Cutting a C₂₂H₁₂ hydrocarbon with two pentagons and four hexagons into fragments: lower bounds in the Hubbard model

The molecule is C₂₂H₁₂, with the SMILES C1=CC2=C3C(=C1)C=C1C=C4C=CC=C5C=CC(=C54)C1=C3C=C2. Its 22 carbons, numbered in that order, have one π orbital each, and the 27 bonds are 1–2–3–4–5–6, 7–8–…–18, 19–20–21–22, 1–6, 3–22, 4–20, 5–7, 8–19, 10–18, 14–18 and 17–19. The Hamiltonian is H = −t Σ hᵢⱼ + U Σ nᵢ↑nᵢ↓, where hᵢⱼ = Σσ (c†ᵢσ cⱼσ + h.c.) hops along a bond. Here t = 1 and U = 4, so energies are in units of t.

We bound E₀, the lowest energy of this finite lattice model with 22 π electrons, using interacting pieces of at most six atoms.

Bounds are rounded outwards (lower ones down, upper ones up), unless marked “about”. Gaps and percentages come from the printed numbers.

From above, the best determinant found, which breaks spin symmetry with |n↑ − n↓| up to 0.84, gives −11.688 and a matrix-product state of bond dimension 300 gives E₀ ≤ −14.547, with a hopping energy of −24.9. For a lower bound, put xᵢ = nᵢ − 1 and qᵢ = xᵢ²/2. Since Σxᵢ = 0, the on-site terms equal 4Σqᵢ, and any multiple μΣxᵢ can be subtracted. If H is cut into pieces, E₀ is at least the sum of their lowest eigenvalues, each taken over all electron numbers N and spins S (Anderson's bound).

Start with the stars (an atom and its neighbours). Each term is shared equally among those of the 22 pieces that contain it. Here μ = 0. Like pieces share a row.

piece | how many | N, S | energy ≥
−(1/2)(h₁₂ + h₂₃) + (4/3)(q₁ + q₂) + q₃ | 8 | 3, 1/2 | −0.8247
−(1/2)(h₁₂ + h₁₆) + (4/3)(q₁ + q₂ + q₆) | 2 | 3, 1/2 | −0.7932
−(1/2)(h₂₃ + h₃₄ + h₃,₂₂) + (4/3)(q₂ + q₂₂) + q₃ + q₄ | 5 | 4, 1 | −1.1152
−(1/2)(h₃₄ + h₄₅ + h₄,₂₀) + q₃ + q₄ + q₅ + q₂₀ | 3 | 4, 1 | −1.1701
−(1/2)(h₄,₂₀ + h₁₉,₂₀ + h₂₀,₂₁) + q₄ + q₁₉ + q₂₀ + (4/3)q₂₁ | 2 | 4, 1 | −1.1430
−(1/2)(h₅₇ + h₇₈) + q₅ + q₈ + (4/3)q₇ | 2 | 3, 1/2 | −0.8558

So E₀ ≥ −8×0.8247 − 2×0.7932 − 5×1.1152 − 3×1.1701 − 2×1.1430 − 2×0.8558 = −21.2679. The pieces' ground states disagree: ⟨h₁₆,₁₇⟩ is 0.99 in {16, 17, 18, 19} but 1.32 in {15, 16, 17} (the symmetry-averaged trial state has 0.64), and ⟨q₄⟩ is 0.091 in {4, 19, 20, 21} but 0.187 in {3, 4, 5, 20} (the trial state has 0.136). Moving a little of a term to the piece where it contributes the higher energy raises the sum.

The next table tunes the shares, then adds a free-electron piece that spans the whole graph (its minimum is −Σ|one-electron levels|), and then lets overlapping pieces trade terms Sᵢ·Sⱼ, xᵢxⱼ and longer hops that cancel in the sum. Each entry has its own tuned μ.

pieces | how many | atoms in each | equal | tuned | free piece | trades | gap/hopping energy | seconds
bonds | 27 | 2 | −36.40 | −36.31 | −26.10 | −26.10 | 46% | 2.3
stars | 22 | 3–4 | −21.27 | −18.39 | −18.39 | −18.16 | 15% | 5.4
connected triples | 42 | 3 | −23.98 | −21.96 | −21.01 | −20.81 | 25% | 11
pentagons and hexagons | 6 | 5–6 | −19.00 | −18.82 | −18.45 | −18.34 | 15% | 8.7
connected sets of four | 76 | 4 | −23.79 | −18.04 | −18.04 | −17.24 | 11% | 78
bonds with all their neighbours | 27 | 4–6 | −20.75 | −17.43 | −17.43 | −16.29 | 7.0% | 73

For the bonds with all their neighbours, the three steps remove 54%, 0% and 18% of the equal shares' gap. The stars end above the pentagons and hexagons, although the latter have up to six atoms. Without the free piece, the tuned bonds do worse than simply dropping U, which gives about −30.93.

Here is a whole certificate on the stars, with the shares from the column “tuned” rounded. Here μ = 0. Copies are images under the twofold symmetry of H. A piece's slack is its mean in the symmetry-averaged trial state less its bound.

piece | copies | N, S | energy ≥ | slack
−0.4h₁₂ − 0.3h₂₃ + 0.3q₁ + 2.7q₂ − 0.1q₃ | 2 | 2, 0 or 4, 0 | −0.513 | 0.130
−0.6(h₁₂ + h₁₆) + 3.4q₁ + 0.6q₂ + 0.8q₆ | 2 | 3, 1/2 | −0.876 | 0.152
−0.4h₁₆ − 0.3h₅₆ + 0.3q₁ − 0.1q₅ + 2.7q₆ | 2 | 2, 0 or 4, 0 | −0.513 | 0.106
−0.7h₂₃ − 0.5h₃₄ − 0.6h₃,₂₂ + 0.7q₂ + 4.2q₃ − 0.1q₄ + 0.2q₂₂ | 2 | 3, 1/2 or 5, 1/2 | −1.202 | 0.260
−0.5(h₃₄ + h₄,₂₀) − 0.4h₄₅ + 4.2q₄ | 2 | tie, 2 to 6 electrons | −0.885 | 0.225
−0.4h₃,₂₂ − 0.5h₂₁,₂₂ − 0.1q₃ + 0.7q₂₁ + 3q₂₂ | 2 | 3, 1/2 | −0.651 | 0.123
−0.6h₄₅ − 0.7h₅₆ − 0.9h₅₇ − 0.1q₄ + 4.1q₅ + 0.5q₆ + 1.6q₇ | 2 | 4, 1 | −1.504 | 0.273
−0.5(h₄,₂₀ + h₁₉,₂₀) − 0.6h₂₀,₂₁ + 4.1q₂₀ + 0.4q₂₁ | 2 | tie, 3 to 5 electrons | −1.043 | 0.295
−0.1(h₅₇ + h₇₈) + q₇ | 2 | tie, 2 to 4 electrons | −0.128 | 0.044
−0.9(h₇₈ + h₈₉) − 0.6h₈,₁₉ + 1.4(q₇ + q₉) + 4q₈ − 0.1q₁₉ | 1 | 4, 1 | −1.665 | 0.296
−0.4h₈,₁₉ − 0.5(h₁₇,₁₉ + h₁₉,₂₀) + 4.1q₁₉ | 1 | tie, 2 to 6 electrons | −0.897 | 0.207
−0.5h₁₅,₁₆ − 0.4h₁₆,₁₇ + 0.8q₁₅ + 2.9q₁₆ − 0.1q₁₇ | 2 | 3, 1/2 | −0.652 | 0.114

So E₀ ≥ −2×0.513 − 2×0.876 − 2×0.513 − 2×1.202 − 2×0.885 − 2×0.651 − 2×1.504 − 2×1.043 − 2×0.128 − 1.665 − 0.897 − 2×0.652 = −18.496. The slacks of all copies add up to 3.947, which is this certificate's gap up to rounding, and 15% of that lies in the piece on {4, 19, 20, 21} and its image. The best entry in the table of all the cuts gives −16.29 ≤ E₀ ≤ −14.547.